Frustrating spins 1/2 and 1 on a polyhedron of 10 triangles and 4 quadrilaterals

Sites 1, 2, 3, 5, 6, 8, 9, 10 have spin s = 1/2; sites 4, 7, 11 have spin s = 1. H = Σ J Sᵢ·Sⱼ over 23 bonds:
J = 2 on 1–2, 1–3, 5–10, 9–10
J = 1 on 2–4, 3–4, 4–5, 4–6, 4–8, 4–9, 6–7, 6–11, 7–8, 8–11
J = x on 1–7, 2–3, 2–6, 3–8, 5–6, 5–9, 7–11, 8–9, 10–11
As x rises from 0, bound the first point x* at which the ground state's total spin changes.

Bounds are rounded outwards (lower ones down, upper ones up), and the intercepts and slopes of the states' lines are rounded up. Percentages come from the printed bounds.

Write H = A + xB. For x ≤ 0, Lieb–Mattis applies to the sublattices {1,4,7,10,11} and {2,3,5,6,8,9}, of spins 2×1/2 + 3×1 = 4 and 6×1/2 = 3, so S = 1. Let E be the lowest energy with S = 1, and F that of the other 7 sectors. Certified diagonalization (<0.1 s) gives, at x = 0:
S | multiplets | energy ≥ | slope ⟨B⟩ ≤
0 | 145 | −9.344 | 0.423
1 | 352 | −10.306 | 2.598
2 | 381 | −9.474 | 2.233
3 | 273 | −7.681 | 2.302
4 | 137 | −4.915 | 2.907
The 3 sectors left out have energy ≥ −1.653.

Split B into solvable pieces, with S(…) summing spins:
  0.5 S₂·S(3,6) ≥ −0.5×(1/2)×(1 + 1) = −0.5; likewise S₃·S(2,8), S₅·S(6,9) and S₉·S(5,8)
  0.5 S₆·S(2,5) ≥ −0.5×(1/2)×(1 + 1) = −0.5; likewise S₈·S(3,9)
  0.5 S₇·S(1,11) ≥ −0.5×1×(3/2 + 1) = −1.25; likewise S₁₁·S(7,10)
  0.5 S₁·S₇ ≥ −0.5×(1/2)×(1 + 1) = −0.5; likewise S₁₀·S₁₁
Pairs in several pieces get their full J: 2×0.5 = 1 on 1–7, 2–3, 2–6, 7–11 (and pairs equivalent by symmetry). So B ≥ −4×0.5 − 2×0.5 − 2×1.25 − 2×0.5 = −6.5. By Weyl, F ≥ −9.474 − 6.5x while E's state at x = 0 gives E ≤ −10.305 + 2.598x, so x* ≥ 0.831/9.098 ≥ 0.0913.

E and F are concave, so they lie above their chords and below their states' lines ⟨A⟩ + x⟨B⟩. The spin holds while one of E's lines is under F's chords, and has changed once one of F's lines is under E's chords. A coarse scan first finds the spin changed at x = 0.5, so start there.
x = 0.5: E ≥ −9.237 with line −9.972 + 1.473x, and F ≥ −9.288 (S = 0) with line −9.159 − 0.255x.
  −9.972 + 1.473x minus F's chord is −0.498 at 0 and 0.0525 at 0.5, so x* ≥ 0.5×0.498/0.5505 ≥ 0.452.
  −9.159 − 0.255x minus E's chord is 1.147 at 0 and −0.0495 at 0.5, so x* ≤ 0.5×1.147/1.1965 ≤ 0.480.
x = 0.47: E ≥ −9.2823 with line −10.0241 + 1.5785x, and F ≥ −9.2804 (S = 0) with line −9.1859 − 0.2008x.
  [0, 0.47] is safe: at worst, at 0.47, −9.282 < −9.281.
  −10.0241 + 1.5785x minus F's chord is −0.001805 at 0.47 and 0.05315 at 0.5, so x* ≥ 0.47 + 0.03×0.001805/0.054955 ≥ 0.4709.
  −9.1859 − 0.2008x minus E's chord is 0.002024 at 0.47 and −0.0493 at 0.5, so x* ≤ 0.47 + 0.03×0.002024/0.051324 ≤ 0.4712.

So 0.4709 ≤ x* ≤ 0.4712. The width is 0.064% of the lower end, and Weyl's bound reached 19% of that end. To first order in x, S = 0 would cross at (−9.344 + 10.306)/(2.598 − 0.423) ≈ 0.442. Classical spins start to cant near 0.279. Further diagonalization finds a ground state with S = 0 at x = 0.473, 0.5, 1, 1.5 and 2; S = 1 at x = 3, 5 and 10.